Chiral two-photon Rabi model: which of two sectors lies lower

A doublet (σz = ±1, σ₊ = σ₋† = |↑⟩⟨↓|) couples to untruncated oscillators a and b. In units of a's quantum,
H = a†a + 0.5b†b + 2.5σz + 0.25(a²σ₊ + a†²σ₋) + 0.25(b†²σ₊ + b²σ₋).
E₁ is the lowest energy among the states that H connects to |0,0,↓⟩ (no quanta in a, none in b), and E₂ the same for |1,0,↓⟩. Enclose E₂ − E₁.

Bounds are rounded outwards (lower ones down, upper ones up), and pivots are rounded down. Gaps come from the printed numbers.

First sector. a²σ₊ annihilates |0,0,↓⟩, and b†²σ₊ and a†²σ₋ alternately generate |0,0,↓⟩, |0,2,↑⟩, |2,2,↓⟩, |2,4,↑⟩, |4,4,↓⟩, …. In this chain d(n) = ⟨n|H|n⟩ and β(n) = ⟨n−1|H|n⟩², counting sites from 0.
|2j,2j,↓⟩: d(2j) = 2j + 0.5(2j) − 2.5 = 3j − 2.5, β(2j) = 0.0625(2j)(2j−1).
|2j,2j+2,↑⟩: d(2j+1) = 2j + 0.5(2j+2) + 2.5 = 3j + 3.5, β(2j+1) = 0.0625(2j+2)(2j+1).
Thus d = −2.5, 3.5, 0.5, 6.5, 3.5, 9.5, 6.5, 12.5, … and β = 0, 0.125, 0.125, 0.75, 0.75, 1.875, 1.875, 3.5, ….

Second sector. a²σ₊ annihilates |1,0,↓⟩, and b†²σ₊ and a†²σ₋ alternately generate |1,0,↓⟩, |1,2,↑⟩, |3,2,↓⟩, |3,4,↑⟩, |5,4,↓⟩, ….
|2j+1,2j,↓⟩: d(2j) = (2j+1) + 0.5(2j) − 2.5 = 3j − 1.5, β(2j) = 0.0625(2j+1)(2j).
|2j+1,2j+2,↑⟩: d(2j+1) = (2j+1) + 0.5(2j+2) + 2.5 = 3j + 4.5, β(2j+1) = 0.0625(2j+2)(2j+1).
Thus d = −1.5, 4.5, 1.5, 7.5, 4.5, 10.5, 7.5, 13.5, … and β = 0, 0.125, 0.375, 0.75, 1.25, 1.875, 2.625, 3.5, ….

In the first sector, ψ = (20, −1) has Σψ² = 401 and Σdψ² = −1000 + 3.5 = −996.5, and the links subtract 2(20√0.125) ≥ 14.14, so ⟨H⟩ ≤ (−996.5 − 14.14)/401 ≤ −2.52. For any weight q > 0, a link can lower the energy by at most qψ(n)² + (β/q)ψ(n−1)², by a completed square. So H ≥ diag R, with R(n) = d(n) − q(n) − β(n+1)/q(n+1) and q(0) = 0. In the second sector, q(2j) = 0.625(2j+1) and q(2j+1) = 0.625(2j+2) give, for n ≥ 1,
R(2j) = 3j − 1.5 − 0.625(2j+1) − 0.1(2j+1) = 1.55j − 2.225,
R(2j+1) = 3j + 4.5 − 0.625(2j+2) − 0.1(2j+2) = 1.55j + 3.05.
Beyond site 3, R(n) ≥ R(4) = 0.875 ≥ x = −1.523, so there the pivots of H − x, eliminated inwards by p(n) = d(n) − x − β(n+1)/p(n+1), are at least q(n). From q(4) = 3.125, rounding down:
p(3): 9.023 − 1.25/3.125 → 8.623
p(2): 3.023 − 0.75/8.623 → 2.936
p(1): 6.023 − 0.375/2.936 → 5.895
p(0): 0.023 − 0.125/5.895 → 0.001
All are positive, so E₂ ≥ −1.523 > −2.52 ≥ E₁.

Conversely, for E₂, ψ = (20, −1) has Σψ² = 401 and Σdψ² = −600 + 4.5 = −595.5, and the links subtract 2(20√0.125) ≥ 14.14, so ⟨H⟩ ≤ (−595.5 − 14.14)/401 ≤ −1.52. For E₁, q(2j) = 1.25(2j) and q(2j+1) = 1.25(2j+2) give
R(2j) = 3j − 2.5 − 1.25(2j) − 0.05(2j+1) = 0.4j − 2.55,
R(2j+1) = 3j + 3.5 − 1.25(2j+2) − 0.05(2j+1) = 0.4j + 0.95.
Beyond site 3, R(n) ≥ R(4) = −1.75 ≥ x = −2.522, and from q(4) = 5:
p(3): 9.022 − 0.75/5 → 8.872
p(2): 3.022 − 0.75/8.872 → 2.937
p(1): 6.022 − 0.125/2.937 → 5.979
p(0): 0.022 − 0.125/5.979 → 0.001
Hence 0.997 ≤ E₂ − E₁ ≤ −1.52 + 2.522 = 1.002.

With more digits, and the two gaps' sum relative to the splitting of about 1.00:
last site kept | E₁ | E₂ | both gaps/splitting | decided | time
1 | [−2.52094, −2.52076] | [−1.52148, −1.52076] | 9.0e-4 | yes | 6 ms
2 | [−2.5209123, −2.5209046] | [−1.521247, −1.521196] | 5.9e-5 | yes | 7 ms
3 | [−2.520908818, −2.520908746] | [−1.52121014, −1.52120953] | 6.8e-7 | yes | 7 ms
So 0.99969860 ≤ E₂ − E₁ ≤ 0.99969929 from the last row, against 1 without the coupling. The last row's upper states have ⟨a†a⟩ ≈ 1.02e-4, ⟨b†b⟩ ≈ 0.00707 and ⟨σz⟩ ≈ −0.993, against ⟨a†a⟩ ≈ 1.00, ⟨b†b⟩ ≈ 0.00749 and ⟨σz⟩ ≈ −0.993 (uncertified).

With the couplings scaled by λ:
λ | E₂ − E₁
0.25 | [0.9999, 1.0000]
0.5 | [0.9999, 1.0000]
0.75 | [0.9999, 1.0000]
1 | [0.9996, 0.9997]
1.25 | [0.9992, 0.9993]
1.5 | [0.9983, 0.9984]
2 | [0.9944, 0.9945]